Is there a gap in a qubit chain with the move 0001 ↔ 0010?

Each site of an infinite chain has the states |0⟩, |1⟩, and H = Σhᵢ, where hᵢ acts on 4 consecutive sites as P₁ + 2P₂, with orthogonal projectors on
P₁: 2|0001⟩ + |0010⟩
P₂: |0100⟩
Bound Δ, the infimum of the positive spectrum over all finite defects and domain walls between zero-energy states.

All bounds are rounded outwards (lower ones down, upper ones up). The percentage width comes from the printed bounds.

The moves conserve the count N(1). Up to period 3, the repeating patterns on which no term acts are 0, 1, 01 and 011.

Upper bounds. H maps a finite defect in such patterns only to other shapes and positions of it, and any positive level among these is at least Δ. A search of hundreds of defects for low levels gave these examples:
- …111 000 111… and …111 0010 111… form a closed class, which stays in place. On it 5H = [[4,2], [2,1]]. Here there is 1 zero mode, and the next level is 1.
- …111 00011 000… and …111 00101 000… form a closed class, which stays in place. On it 5H = [[4,2], [2,11]]. Here the lowest level is (15 − √65)/10 ≤ 0.6938.
- …111 0000 111…, …111 00010 111… and …111 00100 111… form a closed class, which stays in place. On it 5H = [[4,2,0], [2,5,2], [0,2,11]]. Here the lowest level is at most 0.450606, a root of 25x³ − 100x² + 111x − 32.

On 5 sites, h₁+h₂ splits the strings on which it acts into connected classes:
00001 00010 00100: [[4,2,0], [2,5,2], [0,2,11]]/5, characteristic polynomial 25x³ − 100x² + 111x − 32, eigenvalues 0.451, 1.22, 2.33
00011 00101 (and 1 more with this spectrum): [[4,2], [2,1]]/5, eigenvalues 0, 1
01000 (and 2 more with this spectrum): 2

On 7 sites, h₁+h₂+h₃+h₄ has these lowest classes:
0000001 0000010 0000100 0001000 0010000: [[4,2,0,0,0], [2,5,2,0,0], [0,2,15,2,0], [0,0,2,15,2], [0,0,0,2,11]]/5, characteristic polynomial 625x⁵ − 6250x⁴ + 23200x³ − 39150x² + 29031x − 7072, eigenvalues 0.462, 1.25, 2.01, 2.78, …
0000011 0000101 0000110 0001001 0001010 0010001 0010010: [[4,2,0,0,0,0,0], [2,5,0,2,0,0,0], [0,0,4,0,2,0,0], [0,2,0,15,0,2,0], [0,0,2,0,5,0,2], [0,0,0,2,0,15,2], [0,0,0,0,2,2,12]]/5, eigenvalues 0.453, 0.462, 1.23, 1.26, …
0000111 0001011 0010011 (and 2 more with this spectrum): [[4,2,0], [2,5,2], [0,2,11]]/5, characteristic polynomial 25x³ − 100x² + 111x − 32, eigenvalues 0.451, 1.22, 2.33
0001100 0010100: [[4,2], [2,11]]/5, characteristic polynomial 5x² − 15x + 8, eigenvalues (15 − √65)/10, (15 + √65)/10
0001101 0010101 (and 7 more with this spectrum): [[4,2], [2,1]]/5, eigenvalues 0, 1
0100000 (and 11 more with this spectrum): 2
1000001 1000010 1000100 1001000: [[4,2,0,0], [2,5,2,0], [0,2,15,2], [0,0,2,11]]/5, characteristic polynomial 25x⁴ − 175x³ + 407x² − 361x + 96, eigenvalues 0.462, 1.25, 2.06, 3.23

A short certificate, checked exactly, is M = 0.47{h₁,h₂} + 0.28{h₂,h₃} + 0.25{h₃,h₄} + 0.3{h₁,h₃} + 0.7{h₂,h₄} + {h₁,h₄} + ΣᵢΣ_P aᵢ(P) g(P) Pᵢ ≥ 0, where h = Σg(P) P:
projector | g | a₁, a₂, a₃, a₄ | g − Σa
P₁ | 1 | 0.4, 0.2, 0.15, 0.08 | 0.17
P₂ | 2 | 0.01, 0.4, 0.3, 1.12 | 0.17
The anticommutators have total weight 1 at each distance up to 3, as in H², and farther terms commute and have products ≥ 0. So the translates of M add up to at most H² − 0.17H, and Δ ≥ 0.17.

Lower bounds. Let εₘ be the least nonzero level of m consecutive terms with open ends. Terms more than 3 apart commute, so their products are ≥ 0, and ‖h‖ ≤ 2. Squaring the block and adding its translates, as Knabe did, then gives Δ ≥ (mεₘ − 3² × 2)/(m − 3), which no length below makes positive. More flexibly, a semidefinite program makes Σᵢⱼhᵢhⱼ/(m − |i − j|) − γΣhᵢ/m + Y⊗1 − 1⊗Y ≥ 0 on the block, where Y acts on the excited states of m − 1 terms, within each class of strings that they connect. Over all translates Y cancels and only distant products are missing, so H² ≥ γH and Δ ≥ γ.
m | largest matrix | εₘ ≥ | in the class of | unknowns in Y | γ | seconds
4 | 7 | 0.4506 | 0000111 | 35 | 0.356 | 0.09
5 | 12 | 0.4506 | 00001110 | 106 | 0.450605 | 0.2
6 | 18 | 0.4506 | 000011100 | – | not run | 0.03
7 | 30 | 0.4506 | 0000111000 | – | not run | 0.05
8 | 55 | 0.4506 | 00001110000 | – | not run | 0.08
9 | 88 | 0.4506 | 000011100000 | – | not run | 0.2

What mattered at m = 5. Each version of that inequality is limited by a worst block state (uncertified), whose products at distance 0, 1, … add up to about the best γ, in units of its energy. With Y = 0 it has 43, 22, ≈0, 23, 12% of its energy on successive terms (averaged over degenerate states), whereas Y forces equal shares.
version | % of its energy in the leading parts of h | products by distance | γ
Y = 0 | P₁: 65, P₂: 35 | 1.349, ≈0, ≈0, −1.508, ≈0 | none
no products beyond distance 3 | P₁: 90, P₂: 10 | 1.098, −0.648, ≈0, ≈0 | 0.450605
full | P₁: 90, P₂: 10 | 1.098, −0.648, ≈0, ≈0, ≈0 | 0.450605

So 0.450605 ≤ Δ ≤ 0.450606, a width of under 0.001% of the upper bound.